Relaxation rate of a birth–death process with stimulated and spontaneous emission

A count n = 0, 1, 2, … rises by one at rate b(n) = 6n/(n + 6) + 2(n + 1) (saturating self-activation + stimulated and spontaneous emission) and falls by one at rate d(n) = 0.5n(n + 3) (recombination with an excess partner). Bound the generator's gap Δ, with no cut-off on n.

Bounds are rounded outwards (lower ones down, upper ones up), and the constant B in Hardy's inequality is rounded up. Percentages come from the printed bounds.

For any observable f, the differences f(n+1) − f(n) decay under a tridiagonal matrix whose row n is −d(n), a(n) = b(n) + d(n+1), −b(n+1). Constants drop out, so its lowest level is Δ. A positive trial vector with successive ratios v(n) gives Chen's Barta-type bound Δ ≥ inf κ(n), κ = a(n) − d(n)/v(n−1) − b(n+1)v(n).
With v = 1, κ = (n³ + 13n² + 42n − 36)/[(n + 6)(n + 7)], and runs −6/7, 5/14, 1.5, 2.6, 202/55, 52/11, …. Its least value is at n = 0, and gives no bound.

From π(n+1)/π(n) = b(n)/d(n+1), the equilibrium π runs 0.1970, 0.1970, 0.1914, 0.1595, 0.1139, 0.0706, 0.0385, 0.0187, 0.0082, 0.0032, …, with median 2. Hardy's inequality gives Δ ≥ 1/(4B), where B is the largest product of a tail's probability and the resistance Σ1/(πb) between it and the median. From the unrounded π, the largest on each side are 0.197 × 3.58 for n ≤ 0 and 0.255 × 1.32 for n ≥ 4. So Δ ≥ 1/(4 × 0.706) ≥ 0.354.

To force κ ≥ x, take p(n) = b(n+1)v(n) from the pivots p(n) = a(n) − x − b(n)d(n)/p(n−1):
n | b | d | a | p at x = 1.51, rounded down | at 1.52, up
0 | 2 | 0 | 4 | 2.49 | 2.48
1 | 34/7 | 2 | 69/7 | 4.445 | 4.421
2 | 7.5 | 5 | 16.5 | 6.553 | 6.498
3 | 10 | 9 | 24 | 8.755 | 8.63
4 | 12.4 | 14 | 32.4 | 11.06 | 10.77
5 | 162/11 | 20 | 459/11 | 13.58 | 12.86
6 | 17 | 27 | 52 | 16.69 | 14.79
7 | 250/13 | 35 | 822/13 | 21.39 | 16.21
8 | 150/7 | 44 | 528/7 | 29.83 | 15.75
9 | 23.6 | 54 | 88.6 | – | 6.166
10 | 25.75 | 65 | 102.75 | – | −170.2
As p(8) ≥ b(9), continue with v = 1. Then κ(9 + j) − 1.51 ≥ (100j³ + 3849j² + 47219j + 176160)/[100(j + 15)(j + 16)] ≥ 0, so Δ ≥ 1.51. The pivot −170.2 shows that a finite block has a level at or below 1.52, so Δ ≤ 1.52.

The same two tests, with x optimized:
pivots kept | tail v | Δ ≥ | Δ ≤ | width over the best upper bound | seconds
2 | 1 | none | 2.66 | – | 0.1
4 | 1 | 1.07 | 1.84 | 51% | 0.1
6 | 1 | 1.450 | 1.599 | 9.8% | 0.1
8 | 1 | 1.5104 | 1.534 | 1.6% | 0.1
10 | 1 | 1.51720 | 1.5199 | 0.18% | 0.1
12 | 1 | 1.51782 | 1.51806 | 0.016% | 0.1
14 | 1 | 1.51786 | 1.51789 | 0.0020% | 0.1

So 1.51786 ≤ Δ ≤ 1.51789, a width of 0.0020% of the upper bound. Hardy reaches 23% of that bound. The test function n has ⟨b⟩/Var n ≈ 8.15/3.78, about 1.42 times that bound (uncertified).